Raising a lower bound with T1 and T2 operators, a few at a time: one C–C π bond and two C–H σ bonds of methylketene with its C2–H8 bond stretched to 2.50 Å

Methylketene (C₃H₄O, SMILES CC=C=O, with its heavy atoms numbered from the left), with its C2–H8 bond stretched from 1.08 to 2.50 Å. Bond lengths in Å: C2–C3 1.29; C1–H5 1.09. We keep 6 electrons in 6 atom-centred combinations of RHF/cc-pVDZ orbitals, and freeze the other 24. They are 1 = sp(C1→H5), 2 = s(H5), 3 = sp(C2→H8), 4 = s(H8), 5 = p(C2), 6 = p(C3).

Let a_p and b_p remove an up and a down electron from orbital p, and E_pq = a_p†a_q + b_p†b_q. Then H = Σ h_pq E_pq + ½ Σ (pq|rs) (E_pq E_rs − δ_qr E_ps) is defined by these rounded integrals, with h_pq = h_qp and (pq|rs) = (qp|rs) = (rs|pq). Any others are set to zero. That can drop small repulsion integrals, apart from their mean field, which we add to h. With that and the rounding, this H is only a model of the active space. Energies are in millihartree.
h11 = −1938, h22 = −1657, h33 = −2074, h44 = −1382, h55 = −1983, h66 = −1532, h12 = −428, h13 = 95, h14 = −3, h23 = 4, h34 = −41, h56 = −219
(11|11) = 802, (11|22) = 499, (11|33) = 278, (11|44) = 151, (11|55) = 294, (11|66) = 210, (22|22) = 805, (22|33) = 210, (22|44) = 122, (22|55) = 224, (22|66) = 194, (33|33) = 619, (33|44) = 261, (33|55) = 527, (33|66) = 319, (44|44) = 581, (44|55) = 214, (44|66) = 174, (55|55) = 594, (55|66) = 348, (66|66) = 614
(12|12) = 16, (13|13) = 3, (34|34) = 7, (35|35) = 40, (36|36) = 3, (56|56) = 10
(11|12) = 4, (11|13) = 3, (11|14) = 6, (11|23) = −6, (11|24) = −2, (11|34) = −4, (11|56) = 3, (22|12) = 31, (22|13) = −2, (22|14) = 4, (22|23) = −8, (22|24) = −5, (22|34) = −2, (22|56) = 4, (33|12) = −4, (33|13) = 8, (33|14) = −3, (33|34) = −20, (44|12) = −3, (44|13) = 2, (44|14) = −2, (44|23) = 4, (44|24) = −3, (44|34) = −20, (44|56) = 2, (55|12) = −3, (55|13) = 3, (55|14) = −3, (55|34) = −19, (55|56) = 3, (66|12) = 2, (66|14) = −3, (66|34) = 2, (66|56) = −6
(35|36) = −2

E₀ is the lowest energy of this finite-basis H for 6 electrons with total spin 0. ⟨H⟩ is linear in the moments γ_pq = ⟨E_pq⟩ and Γ(pq|rs) = ⟨E_pq E_rs⟩ − δ_qr γ_ps, the spin-free one- and two-electron reduced density matrices (RDMs). As H is real, we can take the state to be real, with γ_pq = γ_qp and Γ(pq|rs) = Γ(rs|pq) = Γ(qp|sr). Minimizing ⟨H⟩ over all values of the moments that meet a chosen set of necessary conditions is a semidefinite program, and gives a lower bound (the variational 2-RDM method, or bootstrap).

Our operators are the excitations E_pq, the triplet excitations M_pq = √6 b_p†a_q, the singlet pairs S_pq = b_q a_p + b_p a_q, the triplet pairs T_pq = √6 a_q a_p, the hole pairs S† and T†, and c_p = √2 a_p and c†. The square roots only clear fractions. Averaging a state over all directions of its spin leaves γ and Γ unchanged, so we always do so, for trial states too. Then γ and Γ determine the averages of our operators' products, through ⟨a_p†a_q⟩ = γ_pq/2, ⟨a_p†b_r†b_s a_q⟩ = [2Γ(pq|rs) + Γ(ps|rq)]/6 and ⟨a_p†a_r†a_s a_q⟩ = [Γ(pq|rs) − Γ(ps|rq)]/6, and the same with a and b exchanged.

The N-representability conditions that we impose are:
- Sum rules, two for the number of electrons and one for the total spin: Σ γ_pp = 6, Σ_r Γ(pq|rr) = 5γ_pq and Σ_r Γ(pr|rq) = −γ_pq.
- The square O†O has ⟨O†O⟩ ≥ 0 for every real combination O of the operators in a chosen basis, so that their moment matrix ⟨A†B⟩ is positive semidefinite. It has a block for each type of operator, and the constant 1 counts as type E. Complete blocks give the P (S, T), Q (S†, T†) and G (E, M) conditions.

For a cubic operator O, the three-body terms cancel in the anticommutator {O†, O} = O†O + OO†, which we take as its square. So ⟨{O†, O}⟩ ≥ 0 is one more condition on the same moments (Erdahl). Cubic operators in the basis get blocks of their own, with entries ⟨{A†, B}⟩. The blocks Ec and Ma hold the products E_pq c_r (spin 1/2) and M_pq a_r (spin 3/2), and if complete they give the T2 condition. Sc and Ta hold S_pq c_r (spin 1/2) and T_pq a_r (spin 3/2), and give T1. Not all are independent, as S_pq c_r + S_qr c_p + S_rp c_q = 0. As in the T2′ condition, block Ec can also take linear operators L′ and L″, through ⟨(O + L′)†(O + L′) + (O + L″)(O + L″)†⟩ ≥ 0. We still write this as ⟨{O†, O}⟩, counting L′ and L″ among O's terms and marking them, as in c1′ and c1″.

This H is small enough to diagonalize, so we do that first. To make a trial state, we take the main kets of the exact lowest state, and optimize and round their amplitudes. This trial state, which we don't normalize, gives an upper bound. In its kets, pq creates the singlet pair a_p†b_q† + a_q†b_p†, and pp creates a_p†b_p†.
ψ = 200|12 34 56⟩ + 196|11 34 56⟩ + 184|12 34 55⟩ + 174|11 34 55⟩ + 147|22 34 56⟩ + 141|22 34 55⟩ + 114|11 34 66⟩ + 112|12 34 66⟩ + 101|12 44 55⟩ + 98|11 44 55⟩ + 84|12 33 56⟩ + 83|11 44 56⟩ + 83|12 44 56⟩ + 79|22 34 66⟩ + 78|11 33 56⟩ + 75|12 33 55⟩ + 73|22 44 55⟩ + 67|11 33 55⟩ + 63|22 33 56⟩ + 58|22 33 55⟩ + 57|22 44 56⟩ + 54|12 33 66⟩ + 52|11 33 66⟩ + 40|11 44 66⟩ + 39|12 44 66⟩ + 39|22 33 66⟩ + 38|14 33 56⟩ + 37|24 33 56⟩ + 32|14 33 55⟩ + 32|24 33 55⟩ + 26|22 44 66⟩ + 25|14 33 66⟩ + 24|11 24 55⟩ + 24|24 33 66⟩ + 23|11 24 56⟩ − 22|13 44 55⟩ − 21|13 44 56⟩ − 21|23 44 55⟩ − 20|23 44 56⟩ − 19|14 22 55⟩ + 17|11 35 46⟩ + 17|12 35 46⟩ − 17|14 22 56⟩ + 13|11 24 66⟩ + 13|22 35 46⟩ − 12|13 44 66⟩ + 11|11 23 56⟩ − 11|23 44 66⟩ + 10|11 23 55⟩ − 9|13 22 55⟩ − 9|13 22 56⟩ − 9|14 22 66⟩ + 7|11 23 66⟩ − 7|13 24 55⟩ − 7|13 24 56⟩ − 6|12 33 44⟩ − 5|11 33 44⟩ − 5|13 22 66⟩ − 4|13 24 66⟩ − 4|22 33 44⟩ + 3|33 44 55⟩ + 3|33 44 56⟩ − |12 55 66⟩ + |15 33 46⟩
Its energy is U ≈ −7654.266, and its correlation energy, counted from the determinant of its most occupied natural orbitals, is 98. The orbitals hold 1.10, 0.88, 1.00, 1.01, 1.18 and 0.82 electrons, each rounded separately. By the gap we mean U minus the lower bound, and by a gain or loss a rise or fall of the lower bound. We also use E₀ to judge our progress and decide when to stop.

We start with every linear and quadratic operator in the basis. The bound is then −7657.46.

At each step we look for single operators or small groups that would rule out the current minimizer, and shortlist them, mainly by cheap estimates that use ψ. We try each candidate by solving again, and keep the one that raises the bound most per operator. Those that we show or work through are picked afterwards: the winner, and a sample that favours large gains and violations. Choices are made before rounding, and ties or very near ties are broken arbitrarily. Gains, losses and computed bounds follow from the rounded gaps, so a very small gain or loss shows as zero. Moments, matrix entries, weights and other diagnostics are each rounded from unrounded values, so they can disagree in the last digits, or show as zero when small. Numbers are computed in floating point unless they are called proved. Proved bounds are rounded outwards, and the windows between them come from the printed numbers, as do percentages. By the minimizer we mean the optimal moments, taken near their analytic centre if they aren't unique.

The dual solution is a certificate: it writes ⟨H⟩ as the bound plus nonnegative terms, such as weighted squares. A term's slack is its value in ψ, so the slacks add up to the gap and show where the bound, or ψ, falls short. In a tight certificate, an operator's square can therefore have a large weight only if the operator nearly annihilates ψ. A certificate's split into squares isn't unique, so squares that we quote in different places can come from different splits. If a square averages to −v at the minimizer, forcing it up to zero should raise the bound by about kv²/2, where k is its stiffness. A new operator often gains more than that, since it allows other squares too. One extra solve gives the stiffness of every square: 1/k = gᵀ(∇²Φ)⁻¹g, where g is the gradient of that average with respect to the independent moments, and Φ = −μ Σ log det is the interior-point solver's barrier, summed over the blocks and scalar inequalities, at the central path's point with μ = gap/200.

Step 1. The gap is 3.19. We try 12 candidates, and show 8.
Slack in each block or other part of the certificate, leaving out any that rounds to zero: E 1.80, M 0.50, S 0.10, S† 0.37, T 0.35, T† 0.07.
(a) The minimizer has Γ(45|54) = −0.514 (−0.540 in ψ; coefficient 0 in ⟨H⟩) and Γ(44|55) = 1.227 (1.220 in ψ). For A = M45a6,
⟨{A†, A}⟩ = 3γ44 − 2Γ(44|55) − 2Γ(44|66) − Γ(45|54) − Γ(46|64) + Γ(55|66) − Γ(56|65) = −0.0025
So O = A has ⟨{O†, O}⟩ = −0.0025, against 0.00065 in ψ.
Adding M45a6 would give the enlarged matrix the lowest eigenvalue −0.0025, whose eigenvector's square has stiffness 16000, which suggests a gain of 0.05. It gains 0.08.
(b) The minimizer has Γ(35|53) = −0.673 (−0.646 in ψ; coefficient 40 in ⟨H⟩) and Γ(33|55) = 1.155 (1.165 in ψ). For A = S35c6, B = S36c5 and C = S55c4,
⟨{A†, A}⟩ = 4 − 2γ33 − 2γ55 − 2γ66 + 2Γ(33|55) + Γ(33|66) + 2Γ(35|53) + Γ(55|66) = 0.421
⟨{A†, B}⟩ = −2 + γ33 + γ55 + γ66 − Γ(33|55) − Γ(33|66) − Γ(35|53) − Γ(36|63) + Γ(56|65) = 0.605, ⟨{B†, B}⟩ = 4 − 2γ33 − 2γ55 − 2γ66 + Γ(33|55) + 2Γ(33|66) + 2Γ(36|63) + Γ(55|66) = 0.81
⟨{A†, C}⟩ = 2Γ(35|64) = −0.68, ⟨{B†, C}⟩ = −2Γ(34|65) − 2Γ(35|64) = −0.83, ⟨{C†, C}⟩ = 8 − 4γ44 − 8γ55 + 4Γ(44|55) + 4Γ(55|55) = 1.65
So O = A − 0.6B + 0.1C has ⟨{O†, O}⟩ = −0.033, against 0.0092 in ψ.
Adding S35c6, S36c5 and S55c4 would give eigenvalue −0.025 and stiffness 1700, so we expect 0.53. They gain 0.46, though none of them helps alone.
(c) The minimizer has Γ(35|53) = −0.673 (−0.646 in ψ; coefficient 40 in ⟨H⟩) and Γ(33|55) = 1.155 (1.165 in ψ). For A = S35c6 and B = S36c5,
⟨{A†, A}⟩ = 4 − 2γ33 − 2γ55 − 2γ66 + 2Γ(33|55) + Γ(33|66) + 2Γ(35|53) + Γ(55|66) = 0.421
⟨{A†, B}⟩ = −2 + γ33 + γ55 + γ66 − Γ(33|55) − Γ(33|66) − Γ(35|53) − Γ(36|63) + Γ(56|65) = 0.605, ⟨{B†, B}⟩ = 4 − 2γ33 − 2γ55 − 2γ66 + Γ(33|55) + 2Γ(33|66) + 2Γ(36|63) + Γ(55|66) = 0.814
So O = A − 0.7B has ⟨{O†, O}⟩ = −0.027, against 0.012 in ψ.
Adding S35c6 and S36c5 would give eigenvalue −0.019 and stiffness 1700, so we expect 0.31. They gain 0.30, though neither helps alone.
Gains from other candidates: E35c6 and E36c5 → 0.26; S35c6, S36c5 and S66c4 → 0.38; S66c5 → 0.01; T12a3 → 0.05; T45a6 → 0.05.
We keep S35c6, S36c5 and S55c4.

Step 2. The gap is 2.725. We try 34 candidates, and show 7.
Terms with most slack, taking at most one from each block: the square of E55 − 0.99 E66 − 0.88 E56 + 0.71 E33 + … with weight 74 has 0.5; the square of S33† − 0.59 S44† + 0.31 S55† + 0.25 S12† + … with weight 22 has 0.21.
(a) The minimizer has Γ(35|53) = −0.662 (−0.646 in ψ; coefficient 40 in ⟨H⟩) and Γ(33|55) = 1.154 (1.165 in ψ). For A = S35c6, B = S36c5, C = S55c4 and D = S56c4,
⟨{A†, A}⟩ = 4 − 2γ33 − 2γ55 − 2γ66 + 2Γ(33|55) + Γ(33|66) + 2Γ(35|53) + Γ(55|66) = 0.44030
⟨{A†, B}⟩ = −2 + γ33 + γ55 + γ66 − Γ(33|55) − Γ(33|66) − Γ(35|53) − Γ(36|63) + Γ(56|65) = 0.58979, ⟨{B†, B}⟩ = 4 − 2γ33 − 2γ55 − 2γ66 + Γ(33|55) + 2Γ(33|66) + 2Γ(36|63) + Γ(55|66) = 0.8043
⟨{A†, C}⟩ = 2Γ(35|64) = −0.6908, ⟨{B†, C}⟩ = −2Γ(34|65) − 2Γ(35|64) = −0.8337, ⟨{C†, C}⟩ = 8 − 4γ44 − 8γ55 + 4Γ(44|55) + 4Γ(55|55) = 1.673
⟨{A†, D}⟩ = γ34 − Γ(34|55) − Γ(35|54) + Γ(36|64) = −0.003, ⟨{B†, D}⟩ = γ34 − Γ(34|66) + Γ(35|54) − Γ(36|64) = 0.002, ⟨{C†, D}⟩ = −4γ56 + 2Γ(44|56) + 4Γ(55|56) = 0.50, ⟨{D†, D}⟩ = 4 − 2γ44 − 2γ55 − 2γ66 + Γ(44|55) + Γ(44|66) + 2Γ(55|66) + 2Γ(56|65) = 2.42
So O = A − 0.62B + 0.1C − 0.02D has ⟨{O†, O}⟩ = −0.00078, against 0.0057 in ψ.
Adding S56c4 would give eigenvalue −0.00067 and stiffness 54000, so we expect 0.012. It gains 0.021.
(b) The minimizer has γ44 = 1.020 (1.015 in ψ). For A = S44c3, B = S33c4 and C = S13c4,
⟨{A†, A}⟩ = 8 − 4γ33 − 8γ44 + 4Γ(33|44) + 4Γ(44|44) = 0.029
⟨{A†, B}⟩ = 4γ34 − 4Γ(33|34) − 4Γ(34|44) = −0.048, ⟨{B†, B}⟩ = 8 − 8γ33 − 4γ44 + 4Γ(33|33) + 4Γ(33|44) = 0.09
⟨{A†, C}⟩ = 2γ14 − 2Γ(13|34) − 2Γ(14|33) − 2Γ(14|44) = 0.175, ⟨{B†, C}⟩ = −4γ13 + 4Γ(13|33) + 2Γ(13|44) = −0.10, ⟨{C†, C}⟩ = 4 − 2γ11 − 2γ33 − 2γ44 + 2Γ(11|33) + Γ(11|44) + 2Γ(13|31) + Γ(33|44) = 0.94
So O = A + 0.3B − 0.2C has ⟨{O†, O}⟩ = −0.012, against 0.0080 in ψ.
Adding S13c4, S33c4 and S44c3 would give eigenvalue −0.014 and stiffness 2600, so we expect 0.25. They gain 0.341, and separately they gain 0.001, 0.006 and 0.001.
Gains from other candidates: M35a6 → 0.028; S23c4, S33c4 and S44c3 → 0.230; T12a3 → 0.008; T12a4 → 0.090; T35a6 → 0.090.
We keep S13c4, S33c4 and S44c3. To see why S44c3 and S13c4 go together, note that S44c3|13 44 56⟩ = −2 S13c4|11 34 56⟩. These kets have amplitudes −21 and 196 in ψ, so they cancel in S44c3 − 0.21 S13c4. Its square averages to 0.0066 in ψ, against 0.028 for S44c3 alone. The new certificate has S13c4 in the square of S44c3 + 0.22 S33c4 + 0.15 S35c6 − 0.13 S13c4 + …, with weight 40.

Step 3. The gap is 2.384. We try 29 candidates, and show 7.
(a) For A = S44c3, B = S33c4, C = S13c4 and D = S46c5,
⟨{A†, A}⟩ = 8 − 4γ33 − 8γ44 + 4Γ(33|44) + 4Γ(44|44) = 0.0274
⟨{A†, B}⟩ = 4γ34 − 4Γ(33|34) − 4Γ(34|44) = −0.0340, ⟨{B†, B}⟩ = 8 − 8γ33 − 4γ44 + 4Γ(33|33) + 4Γ(33|44) = 0.096
⟨{A†, C}⟩ = 2γ14 − 2Γ(13|34) − 2Γ(14|33) − 2Γ(14|44) = 0.1454, ⟨{B†, C}⟩ = −4γ13 + 4Γ(13|33) + 2Γ(13|44) = −0.098, ⟨{C†, C}⟩ = 4 − 2γ11 − 2γ33 − 2γ44 + 2Γ(11|33) + Γ(11|44) + 2Γ(13|31) + Γ(33|44) = 0.93
⟨{A†, D}⟩ = 2Γ(35|46) = 0.0407, ⟨{B†, D}⟩ = −2Γ(35|36) = 0.001, ⟨{C†, D}⟩ = −Γ(15|36) − Γ(16|35) = 0.022, ⟨{D†, D}⟩ = 4 − 2γ44 − 2γ55 − 2γ66 + Γ(44|55) + 2Γ(44|66) + 2Γ(46|64) + Γ(55|66) = 0.45
So O = A + 0.2B − 0.13C − 0.1D has ⟨{O†, O}⟩ = −0.0025, against 0.0044 in ψ.
Adding S46c5 would give eigenvalue −0.0033 and stiffness 7600, so we expect 0.041. It gains 0.069.
(b) The minimizer has Γ(24|42) = −0.379 (−0.400 in ψ; coefficient 0 in ⟨H⟩). For A = T12a4,
⟨{A†, A}⟩ = 6 − 3γ11 − 3γ22 − 3γ44 + Γ(11|22) + Γ(11|44) − Γ(12|21) − Γ(14|41) + Γ(22|44) − Γ(24|42) = −0.0040
So O = A has ⟨{O†, O}⟩ = −0.0040, against 0.00001 in ψ.
Adding T12a4 would give eigenvalue −0.0040 and stiffness 22000, so we expect 0.18. It gains 0.156.
Gains from other candidates: S23c4 → 0.075; S25c6 and S26c5 → 0.085; S33c1 → 0.106; S34c2 → 0.116; T35a6 → 0.156.
We keep T12a4, which takes three electrons from sp(C1→H5), s(H5) and s(H8).

Step 4. The gap is 2.228. We try 30 candidates, and show 9.
Slack by part: E 1.24, M 0.24, S 0.08, S† 0.30, T 0.14, T† 0.03, Sc 0.20.
The minimizer has Γ(34|65) = 0.78 (0.74 in ψ; coefficient 0 in ⟨H⟩) and γ44 = 1.019 (1.015 in ψ). For A = S44c5, B = S34c6 and C = S44c6,
⟨{A†, A}⟩ = 8 − 8γ44 − 4γ55 + 4Γ(44|44) + 4Γ(44|55) = 0.772
⟨{A†, B}⟩ = 2Γ(34|65) = 1.550, ⟨{B†, B}⟩ = 4 − 2γ33 − 2γ44 − 2γ66 + 2Γ(33|44) + Γ(33|66) + 2Γ(34|43) + Γ(44|66) = 3.26
⟨{A†, C}⟩ = −4γ56 + 4Γ(44|56) = 0.064, ⟨{B†, C}⟩ = −4γ34 + 4Γ(34|44) + 2Γ(34|66) = −0.26, ⟨{C†, C}⟩ = 8 − 8γ44 − 4γ66 + 4Γ(44|44) + 4Γ(44|66) = 0.54
So O = A − 0.5B − 0.3C has ⟨{O†, O}⟩ = −0.031, against 0.038 in ψ.
Adding S34c6, S44c5 and S44c6 would give eigenvalue −0.024 and stiffness 220, so we expect 0.063. They gain 0.041, though none of them helps alone.
Other candidates:
add | lowest eigenvector of the enlarged matrix | eigenvalue −v | eigenvector's square in ψ | k | kv²/2 | gain
S23c4 | 0.7 S33c4 + 0.7 S44c3 + 0.2 S23c4 − 0.2 S35c6 + … | −0.010 | 0.0027 | 1700 | 0.085 | 0.105
S24c1 | S44c3 + 0.2 S33c4 − 0.1 S13c4 + 0.04 S24c1 + … | −0.0010 | 0.0012 | 22000 | 0.011 | 0.020
S24c3 | 0.7 S33c4 + 0.5 S44c3 − 0.3 S35c6 + 0.2 S24c3 + … | −0.0059 | 0.0061 | 2000 | 0.035 | 0.049
S25c6, S26c5 | 0.7 S35c6 + 0.4 S25c6 − 0.4 S36c5 − 0.4 S26c5 + … | −0.011 | 0.0036 | 290 | 0.018 | 0.037
S33c1 | 0.7 S33c4 + 0.5 S44c3 − 0.4 S35c6 − 0.2 S33c1 + … | −0.011 | 0.0041 | 1400 | 0.085 | 0.089
S34c2 | 0.8 S33c4 + 0.5 S44c3 − 0.2 S35c6 − 0.1 S34c2 + … | −0.010 | 0.0034 | 2400 | 0.12 | 0.100
T12a3 | 0.7 T12a3 + 0.7 T12a4 | −0.0063 | <0.00001 | 1000 | 0.020 | 0.027
T45a6 | 0.9 T45a6 − 0.5 T12a4 | −0.0014 | <0.00001 | 13000 | 0.013 | 0.014
We keep S23c4, which takes three electrons from s(H5), sp(C2→H8) and s(H8). Note that S33c4|14 33 56⟩ = −2 S23c4|12 34 56⟩. These kets have amplitudes 38 and 200 in ψ, so they cancel in S33c4 + 0.38 S23c4. Its square averages to 0.018 in ψ, against 0.089 for S33c4 alone. The new certificate has S23c4 in the square of S44c3 + 0.39 S33c4 − 0.27 S35c6 + 0.07 S23c4 + …, with weight 31, and its cross terms with S23c4 supply 3.4 of the coefficient 8 of Γ(23|44) in ⟨H⟩.

Step 5. The gap is 2.123. We try 48 candidates, and show 6.
Gains from some candidates: S22c4 → 0.013; S33c2 → 0.010; S34c6, S44c5 and S44c6 → 0.063; S46c5 → 0.056; S55c3, S56c4 and S66c3 → 0.100; T12a3 → 0.022.
A larger group can help where its members can't. So when progress is slow, we may also add many of a block's operators at once, and repeatedly drop those that the certificate needs least. Of the groups along the way that are small enough for one step (never over 14) and keep over 15% of the gain that the pruning starts with, we take the one that gains most per operator. Blocks that are hardly violated or lack fewer than four operators are left out. A dash means that the operators added gain too little to be worth pruning, or that pruning left no such group. In blocks Ec, Ma and Sc the pruning starts from only 64 of the missing operators.
block | lowest eigenvalue if complete | missing operators | gain from all | group left by pruning | its gain | per operator
Ec | −0.066 | 228 | 1.982 | E11c2, E33c4, E44c4, E53c6, E55c3, E56c3, E65c3, E65c4, c1′, c3′, c4′, c3″, c4″ | 0.354 | 0.027
Ma | −0.046 | 90 | 1.350 | M24a6, M34a6, M41a5, M43a5, M43a6, M44a5 | 0.173 | 0.029
Sc | −0.054 | 83 | 1.385 | S14c5, S33c5, S36c4, S44c5, S44c6, S46c3 | 0.222 | 0.037
Ta | −0.017 | 19 | 0.096 | – | – | –
We keep S46c5, which takes three electrons from s(H8), p(C2) and p(C3).

Step 6. The gap is 2.067. We try 50 candidates, and show 7.
add | eigenvector | −v | in ψ | k | kv²/2 | gain
S25c6 | 0.8 S35c6 − 0.5 S36c5 + 0.09 S55c4 + 0.06 S25c6 + … | −0.0022 | 0.0016 | 7100 | 0.017 | 0.037
S25c6, S26c5 | 0.6 S35c6 + 0.5 S25c6 − 0.4 S26c5 − 0.4 S36c5 + … | −0.016 | 0.0030 | 250 | 0.032 | 0.053
S34c6, S44c5, S44c6 | 0.9 S44c5 − 0.4 S34c6 − 0.3 S44c6 | −0.034 | 0.030 | 210 | 0.12 | 0.063
S55c3, S66c4 | 0.5 S44c3 + 0.5 S55c4 − 0.4 S66c4 + 0.3 S46c5 + … | −0.010 | 0.0067 | 390 | 0.020 | 0.077
T12a3 | 0.7 T12a3 + 0.7 T12a4 | −0.0045 | <0.00001 | 1100 | 0.011 | 0.013
T12a6, T13a6, T23a5 | 0.9 T12a6 − 0.4 T13a6 + 0.3 T23a5 | −0.0042 | 0.012 | 630 | 0.006 | 0.003
T25a6, T35a6 | 0.8 T35a6 − 0.4 T25a6 + 0.4 T12a4 | −0.0026 | 0.0011 | 1900 | 0.006 | 0.013
We keep S55c3 and S66c4. The new certificate has S55c3 in the square of S35c6 − 0.65 S36c5 + 0.48 S44c3 − 0.06 S55c3 + …, with weight 27, and its cross terms with S55c3 supply 2.3 of the coefficient 6 of Γ(55|56) in ⟨H⟩.

Step 7. The gap is 1.990. We try 32 candidates, and show 8.
Terms with most slack: the square of E66 − 0.9 E55 + 0.83 E56 + 1.09 + … with weight 76 has 0.5; the square of S33† + 0.54 S34† + 0.18 S55† + 0.17 S44† + … with weight 36 has 0.22; the square of S35c6 − 0.65 S36c5 + 0.3 S55c4 + 0.28 S44c3 + … with weight 30 has 0.13.
add | eigenvector | −v | in ψ | k | kv²/2 | gain
S16c5 | 0.7 S35c6 − 0.5 S36c5 + 0.3 S55c4 + 0.05 S16c5 + … | −0.0013 | 0.0046 | 13000 | 0.011 | 0.025
S25c6, S26c5 | 0.5 S35c6 + 0.5 S25c6 − 0.4 S26c5 + 0.3 S55c4 + … | −0.020 | 0.0046 | 200 | 0.040 | 0.058
S34c2 | 0.7 S33c4 + 0.4 S55c4 − 0.4 S66c4 − 0.2 S34c2 + … | −0.0063 | 0.0067 | 1000 | 0.020 | 0.024
S34c6, S44c5, S44c6 | 0.9 S44c5 − 0.4 S34c6 − 0.3 S44c6 | −0.039 | 0.030 | 210 | 0.16 | 0.078
S44c1 | 0.5 S55c4 − 0.5 S66c4 + 0.4 S33c4 − 0.3 S44c1 + … | −0.012 | 0.011 | 270 | 0.019 | 0.020
S44c5, S44c6, S46c3 | 0.7 S46c3 + 0.7 S44c5 − 0.3 S44c6 | −0.019 | 0.021 | 400 | 0.072 | 0.045
S66c3 | 0.6 S36c5 − 0.5 S66c3 − 0.4 S35c6 + 0.4 S55c3 + … | −0.011 | 0.0051 | 610 | 0.037 | 0.066
T45a6 | 0.9 T45a6 − 0.5 T12a4 | −0.0019 | <0.00001 | 12000 | 0.022 | 0.022
We keep S66c3, which takes three electrons from sp(C2→H8) and p(C3). The new certificate has S66c3 in the square of S35c6 − 0.82 S36c5 + 0.19 S66c4 + 0.17 S66c3 + …, with weight 20, and its cross terms with S66c3 supply −2.4 of the coefficient −12 of Γ(56|66) in ⟨H⟩.

Step 8. The gap is 1.924. We try 48 candidates, and show 12.
(a) The minimizer has Γ(34|65) = 0.78 (0.74 in ψ; coefficient 0 in ⟨H⟩) and γ44 = 1.019 (1.015 in ψ). For A = S44c5, B = S34c6 and C = S44c6,
⟨{A†, A}⟩ = 8 − 8γ44 − 4γ55 + 4Γ(44|44) + 4Γ(44|55) = 0.767
⟨{A†, B}⟩ = 2Γ(34|65) = 1.564, ⟨{B†, B}⟩ = 4 − 2γ33 − 2γ44 − 2γ66 + 2Γ(33|44) + Γ(33|66) + 2Γ(34|43) + Γ(44|66) = 3.26
⟨{A†, C}⟩ = −4γ56 + 4Γ(44|56) = 0.07, ⟨{B†, C}⟩ = −4γ34 + 4Γ(34|44) + 2Γ(34|66) = −0.27, ⟨{C†, C}⟩ = 8 − 8γ44 − 4γ66 + 4Γ(44|44) + 4Γ(44|66) = 0.54
So O = A − 0.5B − 0.3C has ⟨{O†, O}⟩ = −0.056, against 0.038 in ψ.
Adding S34c6, S44c5 and S44c6 would give eigenvalue −0.039 and stiffness 170, so we expect 0.13. They gain 0.069, though none of them helps alone.
(b) The minimizer has Γ(13|31) = −0.489 (−0.512 in ψ; coefficient 3 in ⟨H⟩) and Γ(24|42) = −0.379 (−0.400 in ψ; coefficient 0 in ⟨H⟩). For A = T12a3 and B = T12a4,
⟨{A†, A}⟩ = 6 − 3γ11 − 3γ22 − 3γ33 + Γ(11|22) + Γ(11|33) − Γ(12|21) − Γ(13|31) + Γ(22|33) − Γ(23|32) = −0.0011
⟨{A†, B}⟩ = −3γ34 + Γ(11|34) − Γ(13|41) + Γ(22|34) − Γ(23|42) = 0.0027, ⟨{B†, B}⟩ = 6 − 3γ11 − 3γ22 − 3γ44 + Γ(11|22) + Γ(11|44) − Γ(12|21) − Γ(14|41) + Γ(22|44) − Γ(24|42) = 0
So O = A − 0.8B has ⟨{O†, O}⟩ = −0.0054, against less than 0.00001 in ψ.
Adding T12a3 would give eigenvalue −0.0033 and stiffness 8800, so we expect 0.048. It gains 0.056.
(c) The minimizer has γ44 = 1.019 (1.015 in ψ) and Γ(34|44) = 0.378 (0.375 in ψ; coefficient −40 in ⟨H⟩). For A = S33c4, B = S44c3 and C = S34c2,
⟨{A†, A}⟩ = 8 − 8γ33 − 4γ44 + 4Γ(33|33) + 4Γ(33|44) = 0.0958
⟨{A†, B}⟩ = 4γ34 − 4Γ(33|34) − 4Γ(34|44) = −0.0320, ⟨{B†, B}⟩ = 8 − 4γ33 − 8γ44 + 4Γ(33|44) + 4Γ(44|44) = 0.0300
⟨{A†, C}⟩ = 2γ23 − 2Γ(23|33) + 2Γ(24|43) = 0.5264, ⟨{B†, C}⟩ = 2γ24 + 2Γ(23|34) − 2Γ(24|44) = −0.085, ⟨{C†, C}⟩ = 4 − 2γ22 − 2γ33 − 2γ44 + Γ(22|33) + Γ(22|44) + 2Γ(33|44) + 2Γ(34|43) = 3.248
So O = A + 0.6B − 0.15C has ⟨{O†, O}⟩ = −0.0013, against 0.0044 in ψ.
Adding S34c2 would give eigenvalue −0.0068 and stiffness 1200, so we expect 0.028. It gains 0.036.
Gains from other candidates: S16c5 → 0.012; S22c4 → 0.013; S25c6 → 0.050; S25c6, S26c5 and S44c1 → 0.091; S44c1 → 0.023; S56c2 → 0.024; T12a3 and T15a6 → 0.061; T13a4 → 0.017; T45a6 → 0.018.
We keep T12a3, which takes three electrons from sp(C1→H5), s(H5) and sp(C2→H8). The new certificate has T12a3 in the square of T12a3 − 0.53 T12a4, with weight 24.

Step 9. The gap is 1.868. We try 30 candidates, and show 11.
(a) The minimizer has γ44 = 1.019 (1.015 in ψ) and Γ(34|44) = 0.378 (0.375 in ψ; coefficient −40 in ⟨H⟩). For A = S33c4, B = S44c3, C = S33c1 and D = S35c6,
⟨{A†, A}⟩ = 8 − 8γ33 − 4γ44 + 4Γ(33|33) + 4Γ(33|44) = 0.0962
⟨{A†, B}⟩ = 4γ34 − 4Γ(33|34) − 4Γ(34|44) = −0.0331, ⟨{B†, B}⟩ = 8 − 4γ33 − 8γ44 + 4Γ(33|44) + 4Γ(44|44) = 0.0294
⟨{A†, C}⟩ = −4γ14 + 4Γ(14|33) = 0.2384, ⟨{B†, C}⟩ = −4Γ(14|34) = −0.0444, ⟨{C†, C}⟩ = 8 − 4γ11 − 8γ33 + 4Γ(11|33) + 4Γ(33|33) = 0.645
⟨{A†, D}⟩ = 2Γ(35|46) = 0.023, ⟨{B†, D}⟩ = −2Γ(45|46) = 0.005, ⟨{C†, D}⟩ = 2Γ(16|35) = −0.023, ⟨{D†, D}⟩ = 4 − 2γ33 − 2γ55 − 2γ66 + 2Γ(33|55) + Γ(33|66) + 2Γ(35|53) + Γ(55|66) = 0.48
So O = A + 0.6B − 0.3C − 0.07D has ⟨{O†, O}⟩ = −0.0042, against 0.0050 in ψ.
Adding S33c1 would give eigenvalue −0.011 and stiffness 510, so we expect 0.031. It gains 0.059.
(b) The minimizer has Γ(13|31) = −0.489 (−0.512 in ψ; coefficient 3 in ⟨H⟩) and Γ(25|36) = 0.006 (0.000 in ψ; coefficient 0 in ⟨H⟩). For A = T12a3 and B = T15a6,
⟨{A†, A}⟩ = 6 − 3γ11 − 3γ22 − 3γ33 + Γ(11|22) + Γ(11|33) − Γ(12|21) − Γ(13|31) + Γ(22|33) − Γ(23|32) = 0
⟨{A†, B}⟩ = Γ(25|36) − Γ(26|35) = 0.0087, ⟨{B†, B}⟩ = 6 − 3γ11 − 3γ55 − 3γ66 + Γ(11|55) + Γ(11|66) − Γ(15|51) − Γ(16|61) + Γ(55|66) − Γ(56|65) = 0.005
So O = A − 0.7B has ⟨{O†, O}⟩ = −0.010, against 0.0030 in ψ.
Adding T15a6 would give eigenvalue −0.0065 and stiffness 470, so we expect 0.010. It gains 0.005.
(c) The minimizer has Γ(24|42) = −0.379 (−0.400 in ψ; coefficient 0 in ⟨H⟩) and γ44 = 1.019 (1.015 in ψ). For A = T12a4 and B = T13a4,
⟨{A†, A}⟩ = 6 − 3γ11 − 3γ22 − 3γ44 + Γ(11|22) + Γ(11|44) − Γ(12|21) − Γ(14|41) + Γ(22|44) − Γ(24|42) = 0
⟨{A†, B}⟩ = −3γ23 + Γ(11|23) − Γ(12|31) + Γ(23|44) − Γ(24|43) = −0.0032, ⟨{B†, B}⟩ = 6 − 3γ11 − 3γ33 − 3γ44 + Γ(11|33) + Γ(11|44) − Γ(13|31) − Γ(14|41) + Γ(33|44) − Γ(34|43) = 0.009
So O = A + 0.3B has ⟨{O†, O}⟩ = −0.0011, against 0.00063 in ψ.
Adding T13a4 would give eigenvalue −0.0014 and stiffness 3500, so we expect 0.003. It gains 0.007.
Gains from other candidates: S15c6 → 0.008; S24c3 → 0.048; S25c6 and S26c5 → 0.066; S34c1 → 0.035; S34c2 → 0.048; S34c6, S44c5 and S44c6 → 0.053; S44c1 → 0.025; S66c2 → 0.015.
We keep S33c1, which takes three electrons from sp(C1→H5) and sp(C2→H8). Note that S33c4|24 33 56⟩ = S33c1|12 33 56⟩. These kets have amplitudes 37 and 84 in ψ, so they cancel in S33c4 − 0.44 S33c1. Its square averages to 0.016 in ψ, against 0.089 for S33c4 alone. The new certificate has S33c1 in the square of S44c3 + 0.53 S33c4 − 0.11 S13c4 − 0.08 S33c1 + …, with weight 38.

Step 10. The gap is 1.809. We try 47 candidates, and show 11.
(a) The minimizer has Γ(44|66) = 0.804 (0.810 in ψ). For A = T34a6, B = T34a5 and C = T24a6,
⟨{A†, A}⟩ = 6 − 3γ33 − 3γ44 − 3γ66 + Γ(33|44) + Γ(33|66) − Γ(34|43) − Γ(36|63) + Γ(44|66) − Γ(46|64) = 0.0508
⟨{A†, B}⟩ = −3γ56 + Γ(33|56) − Γ(35|63) + Γ(44|56) − Γ(45|64) = 0.0266, ⟨{B†, B}⟩ = 6 − 3γ33 − 3γ44 − 3γ55 + Γ(33|44) + Γ(33|55) − Γ(34|43) − Γ(35|53) + Γ(44|55) − Γ(45|54) = 0.045
⟨{A†, C}⟩ = −3γ23 + Γ(23|44) + Γ(23|66) − Γ(24|43) − Γ(26|63) = −0.258, ⟨{B†, C}⟩ = Γ(23|65) − Γ(25|63) = −0.041, ⟨{C†, C}⟩ = 6 − 3γ22 − 3γ44 − 3γ66 + Γ(22|44) + Γ(22|66) − Γ(24|42) − Γ(26|62) + Γ(44|66) − Γ(46|64) = 1.45
So O = A − 0.4B + 0.17C has ⟨{O†, O}⟩ = −0.0035, against 0.0029 in ψ.
Adding T24a6, T34a5 and T34a6 would give eigenvalue −0.0030 and stiffness 3100, so we expect 0.014. They gain 0.012, though none of them helps alone.
(b) The minimizer has Γ(33|55) = 1.155 (1.165 in ψ). For A = S35c6, B = S36c5, C = S66c4 and D = S25c6,
⟨{A†, A}⟩ = 4 − 2γ33 − 2γ55 − 2γ66 + 2Γ(33|55) + Γ(33|66) + 2Γ(35|53) + Γ(55|66) = 0.4817
⟨{A†, B}⟩ = −2 + γ33 + γ55 + γ66 − Γ(33|55) − Γ(33|66) − Γ(35|53) − Γ(36|63) + Γ(56|65) = 0.59521, ⟨{B†, B}⟩ = 4 − 2γ33 − 2γ55 − 2γ66 + Γ(33|55) + 2Γ(33|66) + 2Γ(36|63) + Γ(55|66) = 0.7425
⟨{A†, C}⟩ = −2Γ(34|56) − 2Γ(36|54) = −0.5975, ⟨{B†, C}⟩ = 2Γ(36|54) = −0.6722, ⟨{C†, C}⟩ = 8 − 4γ44 − 8γ66 + 4Γ(44|66) + 4Γ(66|66) = 1.46
⟨{A†, D}⟩ = −2γ23 + 2Γ(23|55) + Γ(23|66) + 2Γ(25|53) = −0.0219, ⟨{B†, D}⟩ = γ23 − Γ(23|55) − Γ(23|66) − Γ(25|53) − Γ(26|63) = 0.005, ⟨{C†, D}⟩ = −2Γ(24|56) − 2Γ(26|54) = −0.12, ⟨{D†, D}⟩ = 4 − 2γ22 − 2γ55 − 2γ66 + 2Γ(22|55) + Γ(22|66) + 2Γ(25|52) + Γ(55|66) = 0.60
So O = A − 0.73B + 0.08C + 0.06D has ⟨{O†, O}⟩ = −0.0014, against 0.0015 in ψ.
Adding S25c6 would give eigenvalue −0.0022 and stiffness 8400, so we expect 0.020. It gains 0.042.
Gains from other candidates: M33a6, M34a5 and M44a5 → 0.000; S24c3 → 0.036; S25c6 and S26c5 → 0.053; S34c2 → 0.036; S34c6, S44c5 and S44c6 → 0.057; S44c5, S44c6 and S46c3 → 0.033; S66c2 → 0.012; T13a4 and T23a4 → 0.023; T15a6 → 0.004.
We keep S25c6, which takes three electrons from s(H5), p(C2) and p(C3).

At step 2 we also tried adding many operators at once and pruning them, but got no better small group. With 15 operators added, the bound is −7656.033 and the gap is 1.767. We stop here, after trying two more steps and undoing them, because they gain little per operator. The first one's best candidate, S24c3, would gain only 0.024. Adding many operators at once and pruning them gives no better small group.

To judge what completing one block would gain, we can add up kv²/2 over the negative eigenvectors that it would have at the last minimizer:
block | lowest eigenvalue | Σ kv²/2 | gain
Ec | −0.057 | 3.3 | 1.626
Ma | −0.040 | 0.85 | 0.995
Sc | −0.054 | 0.74 | 1.030
Ta | −0.017 | 0.13 | 0.138
Completing every cubic block would leave a gap of 0.139.

To see which of the first 9 choices still matter, we take each out of the final basis in turn:
operators | gain when added | loss if removed now
S35c6, S36c5, S55c4 | 0.46 | 1.156
S13c4, S33c4, S44c3 | 0.341 | 0.606
T12a4 | 0.156 | 0.148
S23c4 | 0.105 | 0.039
S46c5 | 0.056 | 0.228
S55c3, S66c4 | 0.077 | 0.234
S66c3 | 0.066 | 0.144
T12a3 | 0.056 | 0.074
S33c1 | 0.059 | 0.056

A cheaper search takes the candidate with the highest score per operator at each step, without trying the others. Let −v be the lowest eigenvalue that the candidate's block would have at the minimizer, and s the average in ψ of that eigenvector's square. To offset the factors √6, we divide the violations in blocks Ma and Ta by 1.5 before comparing them. From the same start, each score picks up to 13 operators, and stops sooner if it finds no candidate that fits. These are its picks, and the gap after each:
By the violation v: S35c6 and S36c5 → 2.894; S55c4 → 2.725; S25c6 and S26c5 → 2.661; S23c4, S33c4 and S44c3 → 2.389; S13c4 → 2.198; S34c6, S44c5 and S44c6 → 2.164; S66c5 → 2.095.
By the relative violation v/(v + s): T12a3 → 3.14; T12a4 → 3.05; T35a6 → 3.05; T13a4 → 3.04; T15a6 → 3.02; S35c6 and S36c5 → 2.701; S55c6 → 2.665; S66c5 → 2.461; T45a6 → 2.437; S36c4 → 2.325; S45c3 → 2.292; S55c4 → 2.101.
By their product v²/(v + s): S35c6 and S36c5 → 2.894; S46c5, S55c4 and S66c4 → 2.689; S25c6 and S26c5 → 2.617; S45c6 → 2.575; S15c6 and S16c5 → 2.476; S55c3 and S66c3 → 2.255; S55c2 → 2.234.
By the estimate kv²/2, capped at gap × v/(v + s): S35c6, S36c5 and S55c4 → 2.725; T12a4 → 2.635; S13c4, S23c4, S33c4 and S44c3 → 2.123; S46c5 → 2.067; S34c6, S44c5 and S44c6 → 2.004; S66c5 → 1.963.
The search above left 1.868 after 13 operators.

The sum-of-squares certificate for the conditions that we chose, rounded to rational numbers and verified in exact arithmetic, proves E₀ ≥ −7656.033. These are some of its main squares:
weight | operator | slack
604 | E22 + 0.34 E11 + 0.32 E12 − 1.4 + … | 0.09
267 | E11 − 0.47 E12 + 0.36 E21 − 1.23 + … | 0.04
95 | M22 + 0.63 M12 − 0.58 M21 + 0.16 M66 + … | 0.09
38 | M66 + 0.91 M33 + 0.8 M44 + 0.77 M55 + … | 0.08
27 | S35c6 − 0.72 S36c5 + 0.38 S55c4 + 0.28 S46c5 + … | 0.10
4.1 | S55c4 + 0.79 S46c5 − 0.79 S66c4 − 0.57 S55c3 + … | 0.09
Note that S66c4|12 34 66⟩ = S55c4|12 34 55⟩. These kets have amplitudes 112 and 184 in ψ, so they cancel in S66c4 − 0.61 S55c4. Its square averages to 0.43 in ψ, against 1.5 for S66c4 alone.

With the trial state, we have proved −7656.033 ≤ E₀ ≤ −7654.266, a window of 1.767, or 1.8% of ψ's correlation energy. Our earlier diagonalization gave E₀ ≈ −7654.352, so the lower bound is off by 1.681 and the upper by 0.086.